Casimir bounds for Cr₆ as a Möbius ladder with 3 rungs

All 6 sites are Cr³⁺ (s = 3/2). H = Σ J Sᵢ·Sⱼ over 9 bonds (model values, cm⁻¹):
J = 10 on 1–2, 1–6, 2–3, 3–4, 4–5, 5–6
J = 4 on 1–4, 2–5, 3–6
Bound E₀, the lowest of its 4096 energies, by splitting H into solvable pieces.

Bounds are rounded outwards (lower ones down, upper ones up). Gaps, the slack and its shares come from the printed numbers.

If H is a sum of pieces, E₀ is at least the sum of their lowest eigenvalues. S(A) sums the spins on the sites A, so S(A)² = Σ s(s+1) + 2Σ Sᵢ·Sⱼ. Two such spins of sizes a and b, coupled to c (written a ⊗ b → c), have S(A)·S(B) = [c(c+1) − a(a+1) − b(b+1)]/2. Images are under the 12 symmetries generated by (2 6)(3 5) and (1 2 3 4 5 6).

Minimizing each bond, E₀ ≥ −6×10×(3/2)×(3/2 + 1) − 3×4×(3/2)×(3/2 + 1) = −270. That would need S₁·S(2,4,6) = −3×3.75 = −11.25, below its minimum −8.25.

A star is a site with some of its neighbours. A linear program shares the couplings among stars:
  2 S₁·S(2,4,6) ≥ −2×(3/2)×(9/2 + 1) = −16.5; likewise S₂·S(1,3,5), S₃·S(2,4,6), S₄·S(1,3,5), S₅·S(2,4,6) and S₆·S(1,3,5)
  3 S₁·S(2,6) ≥ −3×(3/2)×(3 + 1) = −18; likewise S₂·S(1,3), S₃·S(2,4), S₄·S(3,5), S₅·S(4,6) and S₆·S(1,5)
Pairs in several pieces get their full J: 2×3 + 2×2 = 10 on 1–2; 2×2 = 4 on 1–4 (and pairs equivalent by symmetry). So E₀ ≥ −6×16.5 − 6×18 = −207. Bicliques such as S(1,3,5)·S(2,4,6) gain nothing.

Any state's mean energy bounds E₀ from above. A collinear state with 2, 4, 6 down satisfies every bond and gives −6×22.5 − 3×9 = −162. In a coupled state Sᵢ acts as gᵢS(A) (projection theorem), with g = 1 at first. Joining A to B adds the energy K times the product S(A)·S(B), where K = Σ J gᵢgⱼ over the bonds between them:
  Align S(1,3,5) to 9/2: g = 1/3.
  Align S(2,4,6) to 9/2: g = 1/3.
  S(1,3,5) with S(2,4,6), 9/2 ⊗ 9/2 → 0: product (0 − 24.75 − 24.75)/2 = −24.75, K = 6×10×(1/3)×(1/3) + 3×4×(1/3)×(1/3) = 8, energy −198.
So E₀ ≤ −198, with S = 0.

method | certified E₀ | relative gap to −200.73
9 bonds | ≥ −270.00 | 35%
+ 24 stars | ≥ −207.00 | 3.1%
+ 16 bicliques | ≥ −207.00 | 3.1%
+ mixtures of S(A)², S(B)², S(A)·S(B) (<0.1 s) | ≥ −207.00 | 3.1%
SDP, ⟨O†O⟩ ≥ 0 for O linear in the spins (3 moments, <0.1 s) | ≥ −270.01 | 35%
SDP, O quadratic (20 moments, <0.1 s) | ≥ −200.97 | 0.12%
collinear | ≤ −162.00 | 19%
coupled | ≤ −198.00 | 1.4%
diagonalization (blocks ≤ 120, <0.1 s) | −200.74 to −200.73 | 0

Uncertified ⟨Sᵢ·Sⱼ⟩, averaged over images, in the ground state (coupled state in brackets): −2.86 (−2.75) on 1–2, −2.41 (−2.75) on 1–4. The last split's slack, −200.73 + 207 = 6.27, divides among its pieces by how far their means in that state (from unrounded correlations) exceed their minima:
piece | mean | minimum | share with images
3 S₁·S(2,6) | −17.18 | −18 | 78%
2 S₁·S(2,4,6) | −16.277 | −16.5 | 21%
Rounding makes the shares total 99%.

Diagonalization finds S = 0 for the ground state. It puts other total spins, led by 1, above −192.61, so at least 8.12 cm⁻¹ higher.